The 0–0 Franck–Condon factor for ³¹P³⁵Cl⁻ → ³¹P³⁵Cl

In the photodetachment of ³¹P³⁵Cl⁻, each electronic state has a vibrational Hamiltonian H = −B d²/dρ² + V on ρ = r/rₑ > 0, where r is the bond length and z = 1 − 1/ρ. In cm⁻¹, for the reduced mass 16.425 u, without rotation or electron spin:

³¹P³⁵Cl⁻ (²Π): rₑ = 2.188 Å, B = 0.2144, V = 185000z² − 241000z³ − 92000z⁴ − 742000z⁵ + 6700000z⁶, fitted to CCSD(T)/def2-TZVPPD energies from 1.95 to 2.63 Å.
³¹P³⁵Cl (³Σ⁻): rₑ = 2.031 Å, B = 0.2488, V = 300300z² − 354000z³ − 180000z⁴ − 607000z⁵ + 11000000z⁶, fitted to CCSD(T)/def2-TZVPP energies from 1.81 to 2.38 Å.

Outside those ranges each V is only made to keep a single well. These rounded numbers define the problem. Use energy bounds to enclose q, the squared overlap in r of the two exact ground states. All claims are about this model, not about experiment.

Bounds, including any figure marked "at least", are rounded outwards (lower ones down, upper ones up), with Eckart's ε − L and α rounded up, and β − L down. Percentages, ratios and ⟨V⟩ (as ε less the kinetic energy) come from the printed numbers, but ε − L for several functions does not.

If a trial state has energy ε, and L ≤ E₀ and ε < β ≤ E₁, then Eckart's inequality limits its angle α from the ground state: sin²α ≤ (ε − L)/(β − L), in radians. A better L is Temple's, ε − σ²/(β − ε), where σ² is the energy variance. Kratzer's potential D(z − η)² supplies a first L, and β, through its levels D(1 − η)²(1 − g/n²), with g = D/B and n = v + ½ + √(g + ¼).

For ³¹P³⁵Cl⁻, V ≥ 133940(z − 0.00035)² − 0.06 (g = 624720) gives L = 169.1, and V ≥ 134000(z − 0.001)² − 1 gives β = 505. The state ρ^928 exp(−926ρ) has kinetic energy 0.2144·926²/1855 = 99.107 and ⟨V⟩ ≈ 99.533, so ε ≤ 198.640. Then sin²α ≤ 29.6/335.9, and α ≤ 0.302. Its energy variance is 56.44, so Temple's bound is L = 198.455, which gives sin²α ≤ 0.185/306.5 and α ≤ 0.0246. On a grid, uncertified, α = 0.0064.

For ³¹P³⁵Cl, V ≥ 232750z² (g = 935490) gives L = 240.5, and V ≥ 234000(z − 0.0007)² − 1 gives β = 720.2. The state ρ^1097.9 exp(−1096ρ) has kinetic energy 0.2488·1096²/2194.8 = 136.168 and ⟨V⟩ ≈ 136.609, so ε ≤ 272.777. Then sin²α ≤ 32.3/479.7, and α ≤ 0.263. Its energy variance is 72.18, so Temple's bound is L = 272.615, which gives sin²α ≤ 0.162/447.5 and α ≤ 0.0191. On a grid, uncertified, α = 0.0052.

In r the trial states decay as exp(−423.21755r) and exp(−539.63565r), and peak at 2.1927 and 2.0345 Å. With I(n, k) = Γ(n)/kⁿ their overlap is

I(2026.9, 962.8532)/√(I(1857, 846.4351)·I(2196.8, 1079.2713)) ≈ 0.24355 ≈ cos 1.32477.

Angles between states obey the triangle inequality, so with Temple's bounds the exact states are 1.32477 ± 0.0437 apart, and 0.040 ≤ q ≤ 0.082. The table's later rows mix in neighbouring powers of ρ, equally on both sides, and θ is the angle between the two trial states.

functions | L from | ε − L of ³¹P³⁵Cl⁻ | α of ³¹P³⁵Cl⁻ | ε − L of ³¹P³⁵Cl | α of ³¹P³⁵Cl | θ | q | width/0.059326 | time
1 | Kratzer | 29.6 | 0.302 | 32.3 | 0.263 | 1.3248 | [0.00, 0.53] | 893% | –
1 | Temple | 0.185 | 0.0246 | 0.162 | 0.0191 | 1.32477 | [0.040, 0.082] | 71% | 8 ms
3 | Temple | 0.185 | 0.0246 | 0.162 | 0.0191 | 1.32469 | [0.040, 0.082] | 71% | 8 ms
5 | Temple | 0.000119 | 0.000624 | 6.58×10⁻⁵ | 0.000384 | 1.324799 | [0.05882, 0.05979] | 1.6% | 10 ms
7 | Temple | 1.86×10⁻⁶ | 7.80×10⁻⁵ | 1.02×10⁻⁶ | 4.78×10⁻⁵ | 1.3247749 | [0.05925, 0.05938] | 0.22% | 20 ms
9 | Temple | 6.33×10⁻⁸ | 1.44×10⁻⁵ | 2.02×10⁻⁸ | 6.72×10⁻⁶ | 1.32477376 | [0.059305, 0.059326] | 0.035% | 30 ms

Three functions gain almost nothing over one. From 1 to 9 functions the sum of Temple's two gaps shrinks 4200000-fold, but that of the angles, which go as their square roots, only 2100-fold. In the last row ³¹P³⁵Cl⁻ contributes 68% of the total. Harmonic states exp(−a(r − rₑ)²/2), with a₁ = 194.034 and a₂ = 266.338 Å⁻² and centres 0.157 Å apart, would give q = [2√(a₁a₂)/(a₁ + a₂)]·exp(−0.157²a₁a₂/(a₁ + a₂)) ≈ 0.06207, too high by at least 0.0027. In the Franck–Condon approximation, at least 94.0% of the transitions leave ³¹P³⁵Cl vibrationally excited. The nine functions put the zero-point energies in [198.59240, 198.59241] and [272.73254, 272.73255], so it changes by an amount in [74.14013, 74.14015] cm⁻¹.

Gaps and ratios use the printed bounds unless stated. Intermediate decimals and uncertified values are each rounded from full precision.